Barta bounds for the 4fφ level of NaF¹⁹⁺ at R = 1.5

An electron in ℝ³ has H = −½Δ − 11/r_A − 9/r_B in atomic units, with A and B fixed 1.5 apart. With ξ = (r_A+r_B)/1.5 and η = (r_B−r_A)/1.5, 4fφ is ρ³e^(3iφ)f(ξ)g(η), in cylindrical ρ and φ, where f has no node and g has no node. We enclose its energy E without any integral.

Bounds are rounded outwards (lower ones down, upper ones up). Gaps come from the printed bounds.

The atomic ψ = ρ³e^(3iφ)exp(−(11/4)r_A) has Hψ/ψ = −121/32 − 9/r_B, which has no floor. With both cusps, ρ³e^(3iφ)exp(−(11/4)r_A − (9/4)r_B) has Hψ/ψ = −101/16 − (99/16)cos θ, where AB subtends θ at the electron, so −25/2 ≤ E ≤ −1/8.

For E = −(8/9)p², 2r_Ar_B(H−E) acts on fg as the sum of
X = −(ξ²−1)∂² − 8ξ∂ + p²(ξ²−1) − 30ξ and Y = −(1−η²)∂² + 8η∂ + p²(1−η²) − 3η.
X's lowest eigenvalue α and Y's lowest β grow with p and cancel at 4fφ, so α + β ≥ 0 at some p proves E ≥ −(8/9)p². By Barta's inequality they lie within the ranges of Xf/f and Yg/g for positive trial functions.

From below, take p = 3.165, t = (ξ−1)/(ξ+1) in [0,1), and f = (ξ+1)^(0.74) e^(−3.165ξ)h(t). Then Xf/f has the term (6.33×4.74 − 30)ξ ≥ 0.0042, and the rest is −7.6442 − 2.7676t − [t(1−t)²h″ + (4 − 13.18t − 3.48t²)h′]/h. Put h = exp(∫v dt) with v = 0.18. That makes the rest
−8.3642 − 0.4276t + 0.6912t² − 0.0324t³,
whose turning and end values are −8.3642 at t = 0, −8.4313 at 0.32 and −8.1330 at 1. Adding the ξ term's 0.0042, α ≥ −8.428.
Put g = exp(∫v dη) with v = 0.49 + 1.2η. Then Yg/g = 10.0172 − 3η − 10.0172η² − (1−η²)(1.4401 + 1.176η + 1.44η²) + 8η(0.49 + 1.2η)
= 8.5771 − 0.256η − 0.4171η² + 1.176η³ + 1.44η⁴,
whose turning and end values are 8.6800 at η = −1, 8.4932 at −0.73, 8.6045 at −0.20, 8.5060 at 0.31 and 10.5200 at 1. So β ≥ 8.493, α + β ≥ 0.065, and E ≥ −(8/9)(3.165)² ≥ −8.905. Here and below, coefficients are shown rounded, but each step and value uses the exact ones.

From above, take p = 3.135, and f = (ξ+1)^(0.78) e^(−3.135ξ)h(t). Then Xf/f has the term (6.27×4.78 − 30)ξ ≤ −0.0294, and the rest is −8.0106 − 2.9484t − [t(1−t)²h″ + (4 − 12.98t − 3.56t²)h′]/h. Put h = exp(∫v dt) with v = 0.18. That makes the rest
−8.7306 − 0.6444t + 0.7056t² − 0.0324t³,
whose turning and end values are −8.7306 at t = 0, −8.8810 at 0.47 and −8.7018 at 1. Adding the ξ term's −0.0294, α ≤ −8.731.
Put g = exp(∫v dη) with v = 0.49 + 0.96η. Then Yg/g = 9.8282 − 3η − 9.8282η² − (1−η²)(1.2001 + 0.9408η + 0.9216η²) + 8η(0.49 + 0.96η)
= 8.6281 − 0.0208η − 1.8697η² + 0.9408η³ + 0.9216η⁴,
whose turning and end values are 6.7600 at η = −1, 8.6282 at −0.01, 8.2414 at 0.70 and 8.6000 at 1. So β ≤ 8.629, α + β ≤ −0.102, and E ≤ −(8/9)(3.135)² ≤ −8.73.

At p = 3.165, α's floor −8.428 becomes −10.41 without the coefficient 0.18. At p = 3.165, β's floor 8.493 becomes 6.52 without the coefficient 0.49 and −0.92 without the coefficient 1.2. Without (ξ+1)^(0.74), Xf/f would fall like −4.68ξ and give no bound.

Tuning p and the polynomials in the two exponents, of the listed degrees in t and η, gives these bounds on E. It starts from a fit to the finite-difference results below. The slack is how far the floors lie under α and β at the true p.
degrees | lower | upper | gap/(−E) | slack under α, β | time
0, 0 | −14.3 | −8.1 | 70% | 2, 12 | 2 ms
0, 1 | −12.6 | −8.3 | 49% | 2, 9 | 20 ms
1, 2 | −8.89 | −8.77 | 1.4% | 0.006, 0.09 | 60 ms
1, 3 | −8.865 | −8.802 | 0.71% | 0.006, 0.02 | 60 ms
2, 4 | −8.8596 | −8.8550 | 0.052% | 0.0008, 0.009 | 60 ms
3, 6 | −8.85702 | −8.85675 | 0.0030% | 5×10⁻⁶, 0.0004 | 80 ms
4, 8 | −8.856905 | −8.856890 | 0.00017% | <10⁻⁶, 3×10⁻⁵ | 0.1 s

Finite differences, uncertified, give E ≈ −8.85690 and α = −β ≈ −8.554. At degree 2, the best Yg/g touches its floor at −0.72 (weight 0.15) and 0.31 (weight 0.85), the weights being the Lagrange multipliers of the search for the highest floor. As a distribution these have ⟨η⟩ = 0.16 and ⟨η²⟩ = 0.16, against the true 0.12 and 0.14.